Bounds on the lowest ²E′ and ⁴A₂′ levels of He₃H⁴⁺ (centred triangle, R = 2.5 bohr)

Three electrons move in the continuum around fixed nuclei: He(1), He(2) and He(3) form an equilateral triangle, at a distance R from H at its centre, where R = 2.5. In atomic units Ĥ = h₁ + h₂ + h₃ + 1/r₁₂ + 1/r₁₃ + 1/r₂₃, with h = −∇²/2 − 1/r_H − 2/r_He(1) − 2/r_He(2) − 2/r_He(3). Energies omit the nuclear repulsion, 3·2/2.5 + 3·4/4.33 ≈ 5.171. The point group is D3h, with H at (0, 0, 0), He(1) at (2.50, 0, 0), He(2) at (−1.25, 2.17, 0) and He(3) at (−1.25, −2.17, 0). In each of the sectors ²E′ (transforming like x) and ⁴A₂′ (transforming like y(3x² − y²)), the levels are E₀ ≤ E₁ ≤ …, with each multiplet counted once. Enclose E₀.

Bounds are rounded outwards (lower ones and ρ down, upper ones up). Percentage gaps come from the printed numbers.

The simplest bound unites the centres. With the hydrogen-like g_A = −∇²/2 − 7/r_A, h = (1/7)g_H + (2/7)g_He(1) + (2/7)g_He(2) + (2/7)g_He(3), so dropping the repulsion and filling each g's shells gives at least −55.125 for doublets (1s² 2s) and −36.75 for quartets (1s 2s 2p). The states of h below −1.14 are counted by the eigenvalues above 1 of its Birman–Schwinger kernel. Expanding that in 2024 Sturmians, with a bound on the rest, shows that eigenvalue number 24 is at most 0.978, so there are only 23: 5×a₁′ + 5×e′ + 3×a₂″ + 2×e″ + a₂′. Gaussian orbitals |i⟩ approximate those, and 2×e′ + e″ + a₁′ + a₂′ more allow for correlation. Bounds on their residuals prove h ≥ Σ eᵢ|i⟩⟨i| − 1.14(1 − P), where P projects on all 31. These are the main ones used below, with their radius about the centre of charge, their mean inverse distance from each kind of centre (which shows where they sit) and their e:

orbital | √⟨r²⟩ | ⟨1/r_H⟩ | ⟨1/r_He(1)⟩ | e
1a₁′ | 2.46 | 0.48 | 0.77 | −3.378
1e′ | 2.56 | 0.42 | 0.82 | −3.336
2a₁′ | 1.57 | 1.16 | 0.47 | −2.704
1a₂″ | 2.35 | 0.53 | 0.35 | −1.995
2e′ | 2.4 | 0.52 | 0.41 | −1.985
3a₁′ | 3.1 | 0.49 | 0.34 | −1.675

Without repulsion a configuration has its bare energy, the sum of its e. Bazley's projection restores part of the repulsion: by Cauchy–Schwarz, 1/r₁₂ is at least the operator that is (Q r₁₂ Q)⁻¹ on a set Q of orbital pairs and 0 elsewhere. One use of it is to split Ĥ into pairs, as half the sum of hᵢ + hⱼ + 2/rᵢⱼ. Each term is then above −6.226 (³E′) as a triplet and −6.236 (¹A₁′) as a singlet. That gives (3/4)(−6.226 − 6.236) ≥ −9.347 for doublets, which have on average 3/2 pairs of each kind, and (3/2)(−6.226) ≥ −9.339 for quartets, whose three pairs are all triplets. With the three projected repulsions kept together, a state with an electron outside P is only known to lie above the other two electrons' bound plus that electron's −1.14. That is a ceiling on the bounds, at −6.481 − 1.14 = −7.621 for doublets and −6.468 − 1.14 = −7.608 for quartets. With all pairs in Q, the sectors with the lowest bounds are:

sector | lowest configuration | bare | configurations | E₀ ≥
²E′ | (1a₁′)² 1e′ | −3.378 − 3.378 − 3.336 = −10.092 | 1777 | −9.325
²A₂′ | 1a₁′ (1e′)² | −3.378 − 3.336 − 3.336 = −10.050 | 857 | −8.675
²A₁′ | 1a₁′ (1e′)² | −3.378 − 3.336 − 3.336 = −10.050 | 913 | −8.623
²A₂″ | (1a₁′)² 1a₂″ | −3.378 − 3.378 − 1.995 = −8.751 | 793 | −7.840
²E″ | 1a₁′ 1e′ 1a₂″ | −3.378 − 3.336 − 1.995 = −8.709 | 1533 | −7.824
⁴A₂′ | 1a₁′ (1e′)² | −3.378 − 3.336 − 3.336 = −10.050 | 407 | −9.324
⁴E′ | 1a₁′ 1e′ 2a₁′ | −3.378 − 3.336 − 2.704 = −9.418 | 775 | −8.421
⁴E″ | 1a₁′ 1e′ 1a₂″ | −3.378 − 3.336 − 1.995 = −8.709 | 720 | −7.834
⁴A₁′ | 1a₁′ 1e′ 2e′ | −3.378 − 3.336 − 1.985 = −8.699 | 375 | −7.832
⁴A₁″ | (1e′)² 1a₂″ | −3.336 − 3.336 − 1.995 = −8.667 | 370 | −7.803

The next bare energies in ²E′ are 1a₁′ (1e′)² at −10.050, (1e′)³ at −10.008 and 1a₁′ 1e′ 2a₁′ at −9.418. The next bare energies in ⁴A₂′ are (1e′)² 2a₁′ at −9.376, 1a₁′ 1e′ 2e′ at −8.699 and (1e′)² 3a₁′ at −8.347. With Q limited to pairs of the lowest orbitals (22 s in all), the ceiling and the first two levels' bounds are:

orbitals | ²E′ ceiling | E₀ ≥ | E₁ ≥ | ⁴A₂′ ceiling | E₀ ≥ | E₁ ≥
3 | −7.628 | −9.339 | −9.179 | −7.614 | −9.338 | −9.144
4 | −7.624 | −9.337 | −8.734 | −7.612 | −9.336 | −8.458
5 | −7.624 | −9.337 | −8.733 | −7.612 | −9.336 | −8.458
9 | −7.624 | −9.332 | −8.726 | −7.610 | −9.331 | −8.421
13 | −7.623 | −9.328 | −8.717 | −7.609 | −9.327 | −8.398
23 | −7.622 | −9.326 | −8.703 | −7.608 | −9.325 | −8.394
27 | −7.621 | −9.326 | −8.698 | −7.608 | −9.324 | −8.390
31 | −7.621 | −9.325 | −8.686 | −7.608 | −9.324 | −8.387

For a normalized ψ of K symmetrized correlated Gaussians, λ = ⟨Ĥ⟩ is an upper bound and r = (Ĥ − λ)ψ is the residual. If λ < ρ ≤ E₁, then (Ĥ − E₀)(Ĥ − ρ) ≥ 0, which gives Temple's E₀ ≥ λ − ‖r‖²/(ρ − λ). Even with half its kinetic energy, h is certified to stay above −7.5. So with T the electrons' kinetic energy and any s > 0, Ĥ + c ≥ (T + s)/2 for c = 22.5 + s/2. Dividing the product by Ĥ + c discounts the residual's short wavelengths, and gives the weighted bound E₀ ≥ λ − μ(ρ + c)/(ρ − λ) for a certified μ ≥ 2⟨r|(T + s)⁻¹|r⟩. Both norms are rounded up far enough to cover the rounding of λ.

²E′ has ρ = −8.686, s = 5 and c = 25:

K | λ | ‖r‖² | μ | Temple's bound | weighted bound | seconds
2 | −9.016 | 12.9 | 0.387 | −48.2 | −28.148 | 0.2
4 | −9.212 | 10.5 | 0.164 | −29.2 | −14.299 | 0.4
8 | −9.283 | 7.25 | 0.0496 | −21.5 | −10.639 | 0.9
16 | −9.307 | 4.07 | 0.0140 | −15.87 | −9.675 | 2.6
32 | −9.3132 | 2.15 | 0.00353 | −12.75 | −9.4051 | 9.2
64 | −9.3147 | 1.13 | 0.000815 | −11.12 | −9.3359 | 37
128 | −9.31505 | 0.612 | 0.000170 | −10.288 | −9.31946 | 150

In the last row ρ − λ = 0.62905, so the weighted bound subtracts 0.000170·16.314/0.62905 ≤ 0.00441.

⁴A₂′ has ρ = −8.387, s = 5 and c = 25:

K | λ | ‖r‖² | μ | Temple's bound | weighted bound | seconds
2 | −9.203 | 12.1 | 0.200 | −24.1 | −13.275 | 0.2
4 | −9.280 | 8.32 | 0.0593 | −18.60 | −10.384 | 0.4
8 | −9.307 | 3.93 | 0.0103 | −13.58 | −9.493 | 1.1
16 | −9.3129 | 1.88 | 0.00228 | −11.35 | −9.3539 | 3.0
32 | −9.31393 | 1.02 | 0.000417 | −10.42 | −9.32141 | 11
64 | −9.31410 | 0.413 | 6.85×10⁻⁵ | −9.760 | −9.31533 | 41
128 | −9.314127 | 0.234 | 1.14×10⁻⁵ | −9.567 | −9.314332 | 160

In the last row ρ − λ = 0.927127, so the weighted bound subtracts 1.14×10⁻⁵·16.613/0.927127 ≤ 0.000205.

Here are the lower bounds together. In brackets is each one's gap to the best upper bound, relative to the ionization energy (the ion's ground energy, from a separate trial function, less this level's upper bound: −6.476 + 9.315 = 2.839 for ²E′) and the mean electron repulsion (0.721 for ⁴A₂′).

method | ²E′ | ⁴A₂′
united centres | −55.125 (1614%) | −36.75 (3805%)
bare | −10.092 (27%) | −10.050 (102%)
pairs | −9.347 (1.1%) | −9.339 (3.4%)
Bazley, 31 orbitals | −9.325 (0.35%) | −9.324 (1.4%)
Temple | −10.288 (34%) | −9.567 (35%)
weighted | −9.31946 (0.16%) | −9.314332 (0.028%)
E₀ ∈ | [−9.31946, −9.31505] | [−9.314332, −9.314127]

⁴A₂′ − ²E′ is in [0.000718, 0.005333], and the first row whose bound on ⁴A₂′ proves that order is "weighted". Adding at least 5.171 for the centres puts ²E′ above −4.149, at least 1.851 above separated ground-state He⁺ + He⁺ + He⁺ + H⁺ (−2 − 2 − 2 = −6). Adding at least 5.171 for the centres puts ⁴A₂′ above −4.144, at least 1.856 above separated ground-state He⁺ + He⁺ + He⁺ + H⁺. The lowest doublet is ²E′, as the same methods give ²A₂′ ≥ −8.675, ²A₁′ ≥ −8.623, ²A₂″ ≥ −7.840 and at least −7.824 in every other sector. The lowest quartet is ⁴A₂′, as the same methods give ⁴E′ ≥ −8.421, ⁴E″ ≥ −7.834, ⁴A₁′ ≥ −7.832 and at least −7.803 in every other sector. The last trial functions have these means, which are not bounds (Σ runs over the electrons or their pairs, and equivalent centres are averaged):

state | kinetic energy | r₁₂ | Σ1/rᵢⱼ | Σ1/r_H | Σ1/r_He(1)
²E′ | 5.867 | 4.30 | 0.722 | 1.262 | 2.440
⁴A₂′ | 5.880 | 4.30 | 0.721 | 1.260 | 2.443